A ring of 25 squares around 2/5 of a flux quantum

· · A B · · ·
· · C D E · ·
F G H I J K ·
L M ○ N O P Q
R S T U V W ·
· X · · · Y ·

A flux f = 2/5 threads the hole ○, and the lettered unit squares are field-free, with Neumann walls. Bound the lowest eigenvalue λ₁ of the continuum magnetic Laplacian.

Bounds, including those on the difference between two levels, are rounded outwards (lower ones down, upper ones up). Gaps and that difference come from the printed bounds.

For an upper bound, let ψ have constant modulus, and let its phase change only across the strips from the hole to the outside: T of length 1; LM of length 2; ACH of length 3; NOPQ of length 4. They add like resistors, to Σ1/length = 25/12, so λ₁ ≤ (4π/5)²/(25×25/12) ≤ 0.122.

From below, split ψ into its means on the squares and a remainder, which costs at least π². That gives 1/λ₁ ≤ 1/a + 1/π², where a is the lowest level of the squares' graph Laplacian, with the phase 4π/5 on ST. Less 0.034, that matrix has these Gaussian pivots:

square | neighbours | diagonal | pivot
A | B C | 1.966 | 1.966
B | A D | 1.966 | 1.457
C | A D H | 2.966 | 2.280
D | B C E I | 3.966 | 2.482
E | D J | 1.966 | 1.563
F | G L | 1.966 | 1.966
G | F H M | 2.966 | 2.457
H | C G I | 2.966 | 1.943
I | D H J N | 3.966 | 2.589
J | E I K O | 3.966 | 2.600
K | J P | 1.966 | 1.581
L | F M R | 2.966 | 2.319
M | G L S | 2.966 | 1.732
N | I O U | 2.966 | 2.424
O | J N P V | 3.966 | 2.821
P | K O Q W | 3.966 | 2.709
Q | P | 0.966 | 0.597
R | L S | 1.966 | 1.350
S | M R T X | 3.966 | 2.064
T | S U | 1.966 | 1.482
U | N T V | 2.966 | 1.791
V | O U W | 2.966 | 1.596
W | P V Y | 2.966 | 1.110
X | S | 0.966 | 0.257
Y | W | 0.966 | 0.0013

All 25 are positive, so a > 0.034 and λ₁ ≥ 0.0338. On Crouzeix–Raviart triangles of diameter h:

h | edges | Liu's bound | linear Ritz | gap/Ritz | time
1 | 166 | 0.0371 | 0.0480 | 23% | 20 ms
1/2 | 632 | 0.0399 | 0.0444 | 10% | 40 ms
1/4 | 2464 | 0.0412 | 0.0430 | 4.2% | 60 ms
1/8 | 9728 | 0.04174 | 0.04244 | 1.6% | 0.4 s

Given Liu's bound on a higher level, Lehmann–Goerisch with quartic elements encloses two.

f | graph bound | given | λ₁ | λ₂ | strips' bound
1/10 | 0.00251 | λ₃ ≥ 0.32 | 0.003159 to 0.003160 | 0.1859 to 0.1861 | 12π²/15625 ≤ 0.00758
1/5 | 0.00987 | λ₃ ≥ 0.328 | 0.01231 to 0.01232 | 0.1686 to 0.1687 | 48π²/15625 ≤ 0.0304
3/10 | 0.0210 | λ₃ ≥ 0.337 | 0.02630 to 0.02631 | 0.1459 to 0.1460 | 108π²/15625 ≤ 0.0683
2/5 | 0.0338 | λ₃ ≥ 0.343 | 0.04208 to 0.04209 | 0.1240 to 0.1241 | 192π²/15625 ≤ 0.122
9/20 | 0.0389 | λ₃ ≥ 0.345 | 0.04821 to 0.04822 | 0.1162 to 0.1163 | 243π²/15625 ≤ 0.154
1/2 | 0.0409 | λ₃ ≥ 0.345 | 0.05066 to 0.05067 | 0.1132 to 0.1133 | 12π²/625 ≤ 0.190

At f = 1/2 they avoid crossing by 0.0625 to 0.0627, and the lower quartic state has these probabilities, in percent and uncertified:

   ·    ·  5.6  5.9    ·    ·    ·
   ·    ·  4.8  5.5  6.1    ·    ·
 0.9  1.5  3.5  5.0  6.0  6.7    ·
 0.4  0.4    ○  4.4  5.7  6.8  7.4
 0.1 <0.1  0.8  3.3  5.4  6.7    ·
   · <0.1    ·    ·    ·  7.1    ·